Bounds on the charge gap of an acyclic C₁₁H₁₃ non-Kekulé triradical in the Hubbard model

The molecule is C₁₁H₁₃, with the SMILES [CH2]C(=C)C=C([CH2])C(=C)C([CH2])=C. Its 11 carbons, numbered in that order, have one π orbital each, and the 10 bonds are 1–2–3, 4–5–6, 7–8, 9–10, 2–4, 5–7, 7–9 and 9–11. The Hamiltonian is H = −t Σ hᵢⱼ + U Σ nᵢ↑nᵢ↓, where hᵢⱼ = Σσ (c†ᵢσ cⱼσ + h.c.) hops along a bond. Here t = 1 and U = 4, so energies are in units of t.

E(N) is the lowest energy of this finite lattice model with N π electrons and any spin. We bound Δ = E(12) + E(10) − 2E(11), the model's ionization energy less its electron affinity.

Bounds are rounded outwards (lower ones down, upper ones up). Differences and percentages come from the printed numbers.

The Hückel levels are ±2.1968, ±1.7755, ±1.2706, ±0.6381 and 0 (three times), so 11 free electrons leave an open shell, with three in the three orbitals at 0. The graph is bipartite, so particle–hole symmetry gives E(12) = E(10) + 4.

energy | N = 10 | N = 11 | N = 12 | second difference
free electrons | −11.7620 | −11.7620 | −11.7620 | 0.0000
least interaction energy | 0 | 0 | 4 | 4
best determinant found (upper bounds) | −5.426 | −4.597 | −1.426 | 2.342
Lanczos vector (upper bounds) | −6.506 | −5.451 | −2.506 | 1.890

The Lanczos vectors have spins 0, 3/2 and 0. To prove Δ > 0, lower bounds on E(10) and E(12) must add up to more than 2×(−5.451) = −10.902. For each N we minimize ⟨H⟩ over moments for which ⟨A†B⟩ is a positive semidefinite matrix and ⟨A†(Σnᵢ − N)⟩ = 0, averaging over the four permutations of the atoms that preserve H, and verify the dual solution in interval arithmetic. For N = 11 every multiplet has a member with total Sᶻ = ½, so that is fixed too. Rung 0 draws A and B from 1, cᵢσ, nᵢ, nᵢ↑nᵢ↓, cᵢ↑cᵢ↓ and the spins Sᵢ, and each later rung adds a family, all together with adjoints, spin-rotated images and i ↔ j.

rung | added | most moments | seconds | E(10) ≥ | E(11) ≥ | E(12) ≥ | Δ ≥ | Δ ≤
0 | – | 320 | 0.6 | −11.763 | −11.763 | −7.763 | −8.624 | 14.514
1 | nᵢ↓cᵢ↑ on the 11 atoms | 432 | 0.7 | −7.855 | −6.449 | −3.855 | −0.808 | 3.886
2 | Sᶻᵢcⱼ↑ + S⁻ᵢcⱼ↓ on the 10 bonds | 793 | 2.5 | −7.178 | −5.831 | −3.178 | 0.546 | 2.650
3 | Sᶻᵢcₖ↑ + S⁻ᵢcₖ↓ on the 13 pairs i, k two bonds apart | 1552 | 10 | −6.915 | −5.598 | −2.915 | 1.072 | 2.184
4 | nᵢcⱼ↑ on the 10 bonds | 2270 | 27 | −6.853 | −5.588 | −2.853 | 1.196 | 2.164
5 | c†ⱼ↓cᵢ↑cᵢ↓ on the 10 bonds | 3140 | 56 | −6.750 | −5.561 | −2.750 | 1.402 | 2.110
6 | c†ᵢσ cⱼσ′ and cᵢσ cⱼσ′ on the 10 bonds | 3476 | 70 | −6.748 | −5.560 | −2.748 | 1.406 | 2.108

Rung 2 is the first to prove Δ > 0. By the last, 11 electrons are favoured over both 10 and 12 for every chemical potential between −5.451 + 6.748 = 1.297 and −2.748 + 5.451 = 2.703. Rung 3 shows that the determinants' 2.342 is too high. The last brackets on the three energies are 0.242, 0.109 and 0.242 wide, which makes that on Δ 0.702 wide, or 37% of the trial states' |Δ|.

Rung 4 gives these bounds when it is told less about the sector.

rung 4 with | E(10) ≥ | E(11) ≥ | E(12) ≥ | Δ ≥ | Δ ≤
no condition on Sᶻ | −6.853 | −5.589 | −2.853 | 1.196 | 2.166
only ⟨Σnᵢ⟩ = N | −6.853 | −5.589 | −2.853 | 1.196 | 2.166

These are some of the last rung's uncertified moments, with the symmetry-averaged trial states' in brackets.

moment | N = 10 | N = 11 | N = 12
⟨n₁⟩ | 0.927 (0.923) | 1.000 (1.000) | 1.073 (1.077)
⟨n₂⟩ | 0.896 (0.876) | 1.000 (1.000) | 1.104 (1.124)
⟨n₄⟩ | 0.846 (0.729) | 1.000 (1.000) | 1.154 (1.271)
⟨n₅⟩ | 0.873 (0.826) | 1.000 (1.000) | 1.127 (1.175)
⟨n₆⟩ | 0.910 (0.839) | 1.000 (1.000) | 1.090 (1.161)
⟨n₇⟩ | 0.906 (0.952) | 1.000 (1.000) | 1.094 (1.048)
⟨n₈⟩ | 0.929 (0.956) | 1.000 (1.000) | 1.071 (1.044)
Σ⟨nᵢ↑nᵢ↓⟩ | 0.682 (0.728) | 0.912 (0.918) | 1.683 (1.728)

For other values of U rung 4 gives:

U | E(10) | E(11) | E(12) | Δ ≥ | trial Δ | Δ ≤
1 | [−9.968, −9.898] | [−9.652, −9.607] | [−8.968, −8.898] | 0.278 | 0.418 | 0.508
2 | [−8.615, −8.449] | [−7.957, −7.867] | [−6.615, −6.449] | 0.504 | 0.836 | 1.016
8 | [−5.146, −4.675] | [−3.253, −3.142] | [2.854, 3.325] | 3.992 | 4.934 | 5.156
16 | [−3.925, −3.478] | [−1.689, −1.640] | [12.075, 12.522] | 11.430 | 12.324 | 12.422